Bazley's bounds for two particles on a 3-sphere, with van der Waals repulsion

Two spin-½ fermions on the surface of a 3-sphere in ℝ⁴ have H = −½(∇₁² + ∇₂²) + V, with V = 30/r⁶ along the chord r, for unit radius. E is the second level of symmetry ³Dᵉ, whose states are functions of r times x₁y₁ − x₂y₂.

Bounds are rounded outwards (lower ones down, upper ones up). Gaps come from the printed numbers.

Write the state as f(r) times the free state with orbital momenta 0 and 2. On f, H = 4 + K + V, and means ⟨…⟩ have the weight r⁴(4 − r²)^(3/2) on [0, 2]. Here Krᵏ = ¼k(k + 8) rᵏ − k(k + 3) rᵏ⁻², so Kr² = −10 + 5r². ⟨Krᵏ⟩ = 0 gives ⟨r²⟩ = 2, ⟨r⁴⟩ = 14/3, ⟨r⁶⟩ = 12, ⟨r⁸⟩ = 33 and ⟨r¹⁰⟩ = 286/3.

K has eigenfunctions f₀ = 1 and f₁ = 1 − (1/2)r², at 0 and 5, and ⟨f₁²⟩ = ⟨1 − r² + (1/4)r⁴⟩ = 1 − 2 + 7/6 = 1/6. If P projects on the first n, Schwarz's inequality gives Bazley's V ≥ P(PV⁻¹P)⁻¹P. K plus this smaller operator is an n × n matrix with all other levels untouched, so its levels are lower bounds. V⁻¹ = r⁶/30 needs
⟨f₀|r⁶|f₀⟩ = ⟨r⁶⟩ = 12
⟨f₀|r⁶|f₁⟩ = ⟨r⁶ − (1/2)r⁸⟩ = 12 − 33/2 = −9/2
⟨f₁|r⁶|f₁⟩ = ⟨r⁶ − r⁸ + (1/4)r¹⁰⟩ = 12 − 33 + 143/6 = 17/6.
Normalized, V⁻¹ ≈ [[0.4000, −0.3674], [−0.3674, 0.5667]], which is inverted before rounding.
For n = 2, inverting and adding K gives [[6.1818, 4.0083], [4.0083, 9.3636]], with second eigenvalue 7.7727 + √(1.5909² + 4.0083²) ≈ 12.085. Merging all its eigenvalues, 3.460 and 12.085, with the untouched 12, 21, … leaves E − 4 ≥ 12.000.

Against the weight's r⁴, ⟨r⁻⁶⟩ diverges, so first-order theory gives no upper bound. Here are the bounds on E − 4, with gaps relative to V's shift of this level, about 7.74.
n | lower | below the final upper bound
2 | 12.000 | 9.6%
3 | 12.024 | 9.2%
4 | 12.479 | 3.4%
8 | 12.7355 | 0.051%
16 | 12.7394232 | 3.0×10⁻⁵%
32 | 12.7394255428 | 7.0×10⁻⁸%
Inner projections and Rayleigh–Ritz on 24 powers of r, odd ones included and the trial ones starting at r (0.26 s), give 12.7394255382 ≤ E − 4 ≤ 12.7394255482. Altogether 16.7394255428 ≤ E ≤ 16.7394255482.